Sums of squares for the gap of a 6-state chain with a matrix-product ground state

On an infinite chain with the states |0⟩, |1⟩, |2⟩, |3⟩, |4⟩, |5⟩, Ω has amplitudes ⋯A(s₁)A(s₂)⋯, where
A(0) = [[0,0,0], [2,0,0], [0,2,0]]
A(1) = [[2,0,0], [0,1,0], [0,0,1]]
A(2) = [[0,0,0], [0,0,0], [1,0,0]]
A(3) = [[0,2,0], [0,0,2], [0,0,0]]
A(4) = [[2,0,0], [0,−2,0], [0,0,−2]]
A(5) = [[0,0,2], [0,0,0], [0,0,0]]
In H = Σhᵢ, each h = P₁ + 2P₂ + P₃ + 3P₄ + 3P₅ + 3P₆ acts on 2 adjacent sites. The P's project on the spans of these vectors:
P₁: |02⟩; |20⟩; |22⟩; |35⟩; |53⟩; |55⟩
P₂: |21⟩ − |24⟩; |21⟩ + |42⟩; |00⟩ − |24⟩ + |42⟩; 2|12⟩ − |21⟩
P₃: |01⟩ − |10⟩ − |32⟩; |01⟩ + |23⟩ + |40⟩; |10⟩ − |23⟩ − |32⟩; |01⟩ − |04⟩ − |10⟩ − 2|23⟩ + |32⟩
P₄: |14⟩ − |41⟩; |03⟩ − |44⟩ + 2|52⟩; 2|11⟩ − |14⟩ − |44⟩; 2|25⟩ + |30⟩ − |44⟩; 2|03⟩ + |14⟩ + |41⟩ − |44⟩ − 2|52⟩
P₅: |05⟩ + |34⟩ + |50⟩; |05⟩ + |43⟩ − |50⟩; 2|31⟩ + |34⟩; 2|13⟩ + |34⟩ − |50⟩
P₆: |15⟩ − |33⟩; |15⟩ − |45⟩; |15⟩ + |54⟩; |15⟩ − 2|51⟩
Bound the bulk gap Δ.

All bounds are rounded outwards (lower ones down, upper ones up). The percentage width comes from the printed bounds, as does the percentage after “at least”, which is rounded down.

The entries of A(s₁)A(s₂) give the 2-site states that occur in Ω:
(1,1): 4|11⟩ + 4|14⟩ + 4|30⟩ + 4|41⟩ + 4|44⟩ + 2|52⟩
(1,2): 4|13⟩ + 2|31⟩ − 4|34⟩ + 4|43⟩ + 4|50⟩
(1,3): 4|15⟩ + 4|33⟩ + 4|45⟩ + 2|51⟩ − 4|54⟩
(2,1): 4|01⟩ + 4|04⟩ + 2|10⟩ + 2|32⟩ − 4|40⟩
(2,2): 4|03⟩ + |11⟩ − 2|14⟩ + 4|30⟩ − 2|41⟩ + 4|44⟩
(2,3): 4|05⟩ + 2|13⟩ + 2|31⟩ − 4|34⟩ − 4|43⟩
(3,1): 4|00⟩ + |12⟩ + 2|21⟩ + 2|24⟩ − 2|42⟩
(3,2): 2|01⟩ − 4|04⟩ + 2|10⟩ + 2|23⟩ − 4|40⟩
(3,3): 4|03⟩ + |11⟩ − 2|14⟩ + 2|25⟩ − 2|41⟩ + 4|44⟩
They span 9 of 36 dimensions. Products of length 2 span all 3×3 matrices and 3 sites have exactly 9 zero-energy states. So on any longer stretch those differ only by their end indices, and Ω is the infinite chain's only one.

The transfer map E(X) = ΣA(s)XA(s)ᵀ is [[8,4,4], [4,5,4], [1,4,5]] on X₁₁,X₂₂,X₃₃, [[−2,4], [4,5]] on X₁₂,X₂₃ (likewise transposed) and −2 on X₁₃ (likewise transposed). From (x + 2)²(x − 1)(x − 4)(x − 13)(x² − 3x − 26)² = 0 its top eigenvalue is λ = 13, with left eigenvector L = diag(1, 1, 1) and right R = diag(4, 3, 2). The next in modulus is 6.82, so the correlation length is 1.55.

One site has density matrix [[28,0,0,0,0,0], [0,21,0,0,6,0], [0,0,4,0,0,0], [0,0,0,20,0,0], [0,6,0,0,36,0], [0,0,0,0,0,8]]/117. A single mode Σₓe^(ikx)(Oₓ − ⟨O⟩)Ω is orthogonal to Ω, so Δ is at most its energy f/S, where f and S are the Fourier sums over all x of ⟨O₀†HOₓ⟩ and of the connected Cₓ = ⟨O₀†Oₓ⟩. Cₓ and S come from unrounded values. The 9 best distinct bounds from the |s⟩⟨t|, with k the best multiple of π/2 or π/3 for each O:
O | ⟨O⟩ | C₀, C₁, C₂ | f | k | S | Δ ≤
|0⟩⟨0| | 28/117 | 0.182, −16/1053, −0.00872 | 0.3992 + 0.01123 cos k | π | 0.1995 | 1.95
|0⟩⟨1| | 0 | 7/39, 44/1521, 0.00870 | 0.320 + 0.0502 cos k | 0 | 142/507 | 1.33
|0⟩⟨2| | 0 | 4/117, 0, 64/19773 | 0.0656 − 0.00762 cos k | 0 | 68/1521 | 1.30
|0⟩⟨3| | 0 | 20/117, 16/507, −32/6591 | 0.275 + 0.0426 cos k | 0 | 44/195 | 1.41
|0⟩⟨4| | 0 | 4/13, −16/1521, 0.0154 | 0.521 − 0.0445 cos k | 0 | 56/169 | 1.44
|0⟩⟨5| | 0 | 8/117, 0, 0 | 0.112 + (32/5655) cos k | π | 8/117 | 1.56
|3⟩⟨5| | 0 | 8/117, 0, 0.00647 | 0.1603 − 0.04134 cos k | 0 | 136/1521 | 1.34
|4⟩⟨1| | 2/39 | 269/1521, 80/1521, 0.0162 | 0.482 + 0.0563 cos k | 0 | 0.329 | 1.64
|4⟩⟨3| | 0 | 20/117, −16/1521, 0.0162 | 0.380 − 0.0814 cos k | 0 | 100/507 | 1.52
Optimizing a plane wave of one tensor B that replaces the A's on 1, 2 sites (45, 270 parameters, 0.2 s) gives Δ ≤ 0.208, 0.172 at k = 0.

Lower bounds. Let εₘ be the least nonzero level of m consecutive terms with open ends. Terms more than 1 apart commute, so their products are ≥ 0, and ‖h‖ ≤ 3. Squaring the block and adding its translates, as Knabe did, then gives Δ ≥ (mεₘ − 3)/(m − 1), which no length below makes positive. More flexibly, a semidefinite program makes Σᵢⱼhᵢhⱼ/(m − |i − j|) − γΣhᵢ/m + Y⊗1 − 1⊗Y ≥ 0 on the block, where Y acts on the excited states of m − 1 terms, within each class of strings that they connect. Over all translates Y cancels and only distant products are missing, so H² ≥ γH and Δ ≥ γ.
m | largest matrix | εₘ ≥ | unknowns in Y | γ | seconds
2 | 38 | 0.2911 | 61 | fails (≈ −0.81) | 0.1
3 | 196 | 0.2519 | 2678 | 0.112 | 8

What mattered at m = 3. Each version of that inequality is limited by a worst block state (uncertified), whose products at distance 0, 1, … add up to about the best γ, in units of its energy. With Y = 0 it has 30, 55, 15% of its energy on successive terms, whereas Y forces equal shares.
version | % of its energy in the leading parts of h | products by distance | γ
Y = 0 | P₅: 36, P₆: 24, P₄: 24, P₃: 9, the rest: 7 | 2.723, −3.485, 0.193 | none
no products beyond distance 1 | P₂: 26, P₄: 21, P₃: 17, P₅: 15, the rest: 21 | 2.223, −2.541 | none
full | P₂: 35, P₃: 26, P₄: 15, P₁: 13, the rest: 11 | 1.869, −1.965, 0.208 | 0.112
The best trial state puts 13, 34, 24, 18, 9, 2% of its energy in P₁, P₂, P₃, P₄, P₅, P₆.

So 0.112 ≤ Δ ≤ 0.172, a width of 35% of the upper bound. The level ε₃ exceeds Δ by at least 46%. A ring of 5 sites has gap 0.159 (uncertified).